Concavity in a coupling for the Bose–Hubbard model on a star with three arms

The bonds ⟨ij⟩ are 1–2, 1–3, 1–4. N bosons have H = −Σ t(bᵢ†bⱼ + bⱼ†bᵢ) + Σ U nᵢ(nᵢ − 1)/2. Bound the lowest eigenvalue E(U) over the whole range given, and at its midpoint the ground-state mean O of dH/dU, which is Σ nᵢ(nᵢ − 1)/2.
  (a) N = 2; t = 3; −1 ≤ U ≤ 5
  (b) N = 2; t = 1; −2 ≤ U ≤ 0
  (c) N = 2; t = 3; 1 ≤ U ≤ 7
  (d) N = 2; t = 3; 10 ≤ U ≤ 14

Bounds are rounded outwards (lower ones down, upper ones up). Percentages come from the rounded numbers as printed.

(a) Use the symmetric wavefunction ψ of the N positions, labelled by the sites' occupations. A hop from a site with n bosons then carries a factor n. No off-diagonal element is positive, so by Perron–Frobenius some ground state is nonnegative and has every symmetry. Up to the site permutations (2 3 4) and (2 3), the amplitudes (with their weights) are ψ₁ on 2000 (1), ψ₂ on 1100 (6), ψ₃ on 0200 (3), ψ₄ on 0110 (6). The weight w counts the configurations that share an amplitude, times N!/Π nᵢ!. H is symmetric for the squared norm Σ wψ², and ⟨H⟩ = Σ wψ(Hψ)/Σ wψ². On the amplitudes, H acts as
  (Hψ)₁ = Uψ₁ − 18ψ₂
  (Hψ)₂ = −3ψ₁ − 3ψ₃ − 6ψ₄
  (Hψ)₃ = −6ψ₂ + Uψ₃
  (Hψ)₄ = −6ψ₂

For any positive ψ, the lowest level is a weighted average of the entry-by-entry ratios Hψ/ψ, as the overlap of ψ with that nonnegative ground state shows. So the least ratio is a lower bound (Barta). Barta's bound at the two ends:
  at U = −1, ψ = (59, 32, 20, 18) gives Hψ = (−635, −345, −212, −192) and E ≥ −345/32 ≥ −10.79
  at U = 5, ψ = (60, 47, 20, 31) gives Hψ = (−546, −426, −182, −282) and E ≥ −91/10 = −9.1
A minimum of linear functions is concave, so in between E lies above the chord through these bounds: E ≥ −10.509 + 0.281U, with its left end kept and its slope rounded down.

The trial state (12, 8, 4, 5) gives
  E ≤ [−1728 − 3744 − 576 − 1440 + (144 + 48)U]/(144 + 384 + 48 + 150) = (−7488 + 192U)/726,
so −9.947 ≤ E(2) ≤ −9.78. The midpoint's ground state is a trial state at both ends, so E(midpoint ± s) ≤ E(midpoint) ± sO. Thus (−9.1 + 9.78)/3 ≤ O ≤ (−9.78 + 10.79)/3, or 0.226 ≤ O ≤ 0.337. Numerically (uncertified) E(2) ≈ −9.787 and O ≈ 0.274, so the range is 41% of |O|.

(b) Now
  (Hψ)₁ = Uψ₁ − 6ψ₂
  (Hψ)₂ = −ψ₁ − ψ₃ − 2ψ₄
  (Hψ)₃ = −2ψ₂ + Uψ₃
  (Hψ)₄ = −2ψ₂

Barta's bound at the two ends:
  at U = −2, ψ = (33, 13, 11, 6) gives Hψ = (−144, −56, −48, −26) and E ≥ −48/11 ≥ −4.37
  at U = 0, ψ = (45, 26, 15, 15) gives Hψ = (−156, −90, −52, −52) and E ≥ −52/15 ≥ −3.47
The chord gives E ≥ −3.47 + 0.45U.

The trial state (13, 6, 4, 3) gives
  E ≤ [−468 − 828 − 144 − 216 + (169 + 48)U]/(169 + 216 + 48 + 54) = (−1656 + 217U)/487,
so −3.920 ≤ E(−1) ≤ −3.84. The ends then give (−3.47 + 3.84) ≤ O ≤ (−3.84 + 4.37), or 0.370 ≤ O ≤ 0.530. Numerically E(−1) ≈ −3.848 and O ≈ 0.437, so the range is 37% of |O|.

(c) Now
  (Hψ)₁ = Uψ₁ − 18ψ₂
  (Hψ)₂ = −3ψ₁ − 3ψ₃ − 6ψ₄
  (Hψ)₃ = −6ψ₂ + Uψ₃
  (Hψ)₄ = −6ψ₂

Barta's bound at the two ends:
  at U = 1, ψ = (60, 37, 20, 22) gives Hψ = (−606, −372, −202, −222) and E ≥ −101/10 = −10.1
  at U = 7, ψ = (40, 35, 14, 24) gives Hψ = (−350, −306, −112, −210) and E ≥ −35/4 = −8.75
The chord gives E ≥ −10.325 + 0.225U.

The trial state (15, 11, 5, 7) gives
  E ≤ [−2970 − 6732 − 990 − 2772 + (225 + 75)U]/(225 + 726 + 75 + 294) = (−13464 + 300U)/1320,
so −9.425 ≤ E(4) ≤ −9.29. The ends then give (−8.75 + 9.29)/3 ≤ O ≤ (−9.29 + 10.1)/3, or 0.180 ≤ O ≤ 0.270. Numerically E(4) ≈ −9.292 and O ≈ 0.223, so the range is 40% of |O|.

(d) Now
  (Hψ)₁ = Uψ₁ − 18ψ₂
  (Hψ)₂ = −3ψ₁ − 3ψ₃ − 6ψ₄
  (Hψ)₃ = −6ψ₂ + Uψ₃
  (Hψ)₄ = −6ψ₂

Barta's bound at the two ends:
  at U = 10, ψ = (57, 58, 19, 42) gives Hψ = (−474, −480, −158, −348) and E ≥ −158/19 ≥ −8.32
  at U = 14, ψ = (42, 51, 14, 39) gives Hψ = (−330, −402, −110, −306) and E ≥ −134/17 ≥ −7.89
The chord gives E ≥ −9.395 + 0.1075U.

The trial state (12, 13, 4, 10) gives
  E ≤ [−2808 − 8424 − 936 − 4680 + (144 + 48)U]/(144 + 1014 + 48 + 600) = (−16848 + 192U)/1806,
so −8.105 ≤ E(12) ≤ −8.05. The ends then give (−7.89 + 8.05)/2 ≤ O ≤ (−8.05 + 8.32)/2, or 0.080 ≤ O ≤ 0.135. Numerically E(12) ≈ −8.058 and O ≈ 0.103, so the range is 53% of |O|.